One qubit and two modes with transverse coupling

With Pauli matrices X, Y, Z and untruncated oscillators a and b, in units of a's quantum,
H = 0.5Z + a†a + 0.5b†b + 0.8X(a + a†) + 0.5X(b + b†).
Bound the ground energy E from below, by sums of squares and by constraints on the ground state's moments.

Bounds are rounded outwards (lower ones down, upper ones up). Gaps and percentages come from the printed numbers, unless stated otherwise.

H is real and commutes with Z(−1)^(a†a + b†b). A Ritz state with up to 16 quanta gives E ≤ −1.2304743, which is S ≈ 0.730 below the uncoupled level at −0.500. Dropping the squares A†A with A = 0.8X + a and 0.5A†A with A = X + b leaves −1.14 + 0.5Z, so E ≥ −1.6400, a gap of 0.56 S.

Any other squares A†A may be dropped too, if what remains acts on the qubit alone. Letting A combine a, a†, b, b† and qubit operators of the same symmetry gives −1.3398, closing 73% of that gap. Further terms in A, the best pair first:
Zb and Zb†: −1.2837, 87% closed (in their place, the pair with Za would reach about −1.2891).
Za and Za†: −1.2693, 91% closed.

Pruned and rounded, such a certificate is H = R + Σ Qᵢⱼvᵢ†vⱼ, with Q positive semidefinite and given by its lower triangle:
v = (X, iY, a, b, b†, Za, Za†, Zb, Zb†),
Q = [0.656; −0.266, 0.567; 0.382, −0.048, 0.486; 0.243, −0.062, 0.005, 0.225; 0.062, −0.039, 0.001, 0.016, 0.026; −0.029, 0.358, 0, 0.022, 0.013, 0.486; −0.077, 0.06, 0, −0.028, −0.026, 0, 0.028; −0.004, 0.171, 0.004, 0.016, 0.011, −0.021, −0.004, 0.237; −0.027, 0.024, 0.015, −0.011, −0.016, 0.003, 0.016, −0.016, 0.012].
Expanding reproduces H's terms with oscillators, for example:
Xa: 0.382 + 0.358 + 0.06 = 0.8
Xb: 0.243 + 0.062 + 0.171 + 0.024 = 0.5
a†a: 0.486 + 0.486 + 0.028 = 1
b†b: 0.225 + 0.026 + 0.237 + 0.012 = 0.5
iYa: 0.029 − 0.077 + 0.048 = 0
iYb: 0.004 − 0.027 + 0.062 − 0.039 = 0
ab: 0.001 + 0.003 − 0.004 = 0
b†a: 0.005 − 0.021 + 0.016 = 0
b²: 0.016 − 0.016 = 0
Zab: 0.015 − 0.028 + 0.013 = 0
What remains is R = −1.289, so E ≥ −1.289. This short version closes 86% of the first gap.

Allowing every A that is linear in the oscillators is the same as minimizing ⟨H⟩ over moments of degree 2 with all ⟨A†A⟩ ≥ 0, and gives −1.2693. An eigenstate also has ⟨[H, O]⟩ = 0, which that optimum violates. Of the most violated cases, these four gain most, with shares from unrounded bounds:
[H, Xb] = −0.5 − 0.5Xb + iYb has the mean 0.071. Imposed alone, it closes 18% of what is left.
[H, Xa] = −0.8 − Xa + iYa has the mean 0.062. Imposed alone, it closes 7.7% of what is left.
[H, iYb] = −0.5Z + Xb − 0.5iYb − 1.6(Zab + Za†b) − Zb² − Zb†b has the mean 0.073. Imposed alone, it closes under 1% of what is left.
[H, iYa] = −0.8Z + Xa − iYa − 1.6(Za² + Za†a) − Zab − Zb†a has the mean 0.060. Imposed alone, it closes under 1% of what is left.
A ground state has ⟨O†[H, O]⟩ ≥ 0 as well, since O cannot lower its energy. The cases that limit the fourth moments are
O = a²: ⟨1.6Xa†²a + 2a†²a²⟩ ≤ 0.
O = ab: ⟨0.5Xa†b†a + 0.8Xa†b†b + 1.5a†b†ab⟩ ≤ 0.
O = b²: ⟨Xb†²b + b†²b²⟩ ≤ 0.

In the table O runs over the products whose commutator fits the degree, and ⟨Oᵢ†[H, Oⱼ]⟩ is a positive matrix.
constraints | moments | lower bound | gap/S | time
degree 2: squares | 17 | −1.2693 | 0.053 | 8 ms
and [H, O] | 17 | −1.2414 | 0.015 | 8 ms
and O†[H, O] | 17 | −1.2414 | 0.015 | 10 ms
degree 4: squares alone | 75 | −1.2693 | 0.053 | 30 ms
and O†[H, O] for O = a², ab, b² | 75 | −1.2373 | 0.0094 | 20 ms
and [H, O] | 75 | −1.2323 | 0.0025 | 30 ms
and O†[H, O] | 75 | −1.2304771 | 3.8e-6 | 80 ms
Squares of degree 4 alone gain nothing, as their quartic terms cannot cancel. The solver's residuals are bounded with the ground state's ‖aᵏψ‖ ≤ 0.8ᵏ and ‖bᵏψ‖ ≤ 1, which follow from taking those powers for O. Maximizing ⟨H⟩ under the last row's constraints gives E ≤ −1.230424 with no trial state.

With ⟨H⟩ held below the Ritz bound, the sixth row encloses these moments of the equal mixture of ground states:
moment | first row's optimum (uncertified) | proved
⟨Z⟩ | −0.367 | [−0.35, −0.32]
⟨Xa⟩ | −0.728 | [−0.72, −0.69]
⟨Xb⟩ | −0.868 | [−0.85, −0.82]
⟨a²⟩ | 0.583 | [0.559, 0.569]
⟨a†a⟩ | 0.551 | [0.51, 0.54]
⟨b†b⟩ | 0.792 | [0.72, 0.76]